Frustrating spins 1/2 on a polyhedron of 9 triangles and 3 pentagons

All 11 sites have spin s = 1/2. H = Σ J Sᵢ·Sⱼ over 21 bonds:
J = 2 on 1–8, 2–3, 3–4, 3–7, 5–6, 6–7, 6–11, 7–8, 8–9
J = 1 on 1–10, 2–10, 4–10, 5–10, 9–10, 10–11
J = x on 1–2, 3–10, 4–5, 6–10, 8–10, 9–11
As x rises from 0, bound the first point x* at which the ground state's total spin changes.

Bounds are rounded outwards (lower ones down, upper ones up), and the intercepts and slopes of the states' lines are rounded up. Percentages come from the printed bounds.

Write H = A + xB. For x ≤ 0, Lieb–Mattis applies to the sublattices {1,2,4,5,7,9,11} and {3,6,8,10}, of spins 7×1/2 = 7/2 and 4×1/2 = 2, so S = 3/2. Let E be the lowest energy with S = 3/2, and F that of the other 5 sectors. Certified diagonalization (<0.1 s) gives, at x = 0:
S | multiplets | energy ≥ | slope ⟨B⟩ ≤
1/2 | 132 | −8.146 | 0.356
3/2 | 165 | −9.106 | 1.160
5/2 | 110 | −6.630 | 1.158
7/2 | 44 | −3.210 | 1.376
9/2 | 10 | 0.889 | 1.435
The one sector left out has energy ≥ 5.999.

Split B into solvable pieces, with S(…) summing spins:
  S₁₀·S(3,6,8) ≥ −(1/2)×(3/2 + 1) = −1.25
  S₁·S₂ ≥ −(1/2)×(1/2 + 1) = −0.75; likewise S₄·S₅ and S₉·S₁₁
So B ≥ −1.25 − 3×0.75 = −3.5. By Weyl, F ≥ −8.146 − 3.5x while E's state at x = 0 gives E ≤ −9.105 + 1.16x, so x* ≥ 0.959/4.66 ≥ 0.205.

E and F are concave, so they lie above their chords and below their states' lines ⟨A⟩ + x⟨B⟩. The spin holds while one of E's lines is under F's chords, and has changed once one of F's lines is under E's chords. A coarse scan first finds the spin changed at x = 1, so start there.
x = 1: E ≥ −8.081 with line −8.904 + 0.825x, and F ≥ −8.112 (S = 1/2) with line −7.645 − 0.465x.
  −8.904 + 0.825x minus F's chord is −0.758 at 0 and 0.033 at 1, so x* ≥ 1×0.758/0.791 ≥ 0.958.
  −7.645 − 0.465x minus E's chord is 1.461 at 0 and −0.029 at 1, so x* ≤ 1×1.461/1.49 ≤ 0.981.
x = 0.97: E ≥ −8.1053 with line −8.9227 + 0.8428x, and F ≥ −8.0985 (S = 1/2) with line −7.702 − 0.4087x.
  [0, 0.97] is safe: at worst, at 0.97, −8.105 < −8.099.
  −8.9227 + 0.8428x minus F's chord is −0.006684 at 0.97 and 0.0321 at 1, so x* ≥ 0.97 + 0.03×0.006684/0.038784 ≥ 0.9751.
  −7.702 − 0.4087x minus E's chord is 0.006861 at 0.97 and −0.0297 at 1, so x* ≤ 0.97 + 0.03×0.006861/0.036561 ≤ 0.9757.

So 0.9751 ≤ x* ≤ 0.9757. The width is 0.062% of the lower end, and Weyl's bound reached 21% of that end. To first order in x, S = 1/2 would cross at (−8.146 + 9.106)/(1.16 − 0.356) ≈ 1.19. Classical spins start to cant near 0.833. Further diagonalization finds a ground state with S = 1/2 at x = 0.978, 1, 1.5, 2, 3, 5 and 10.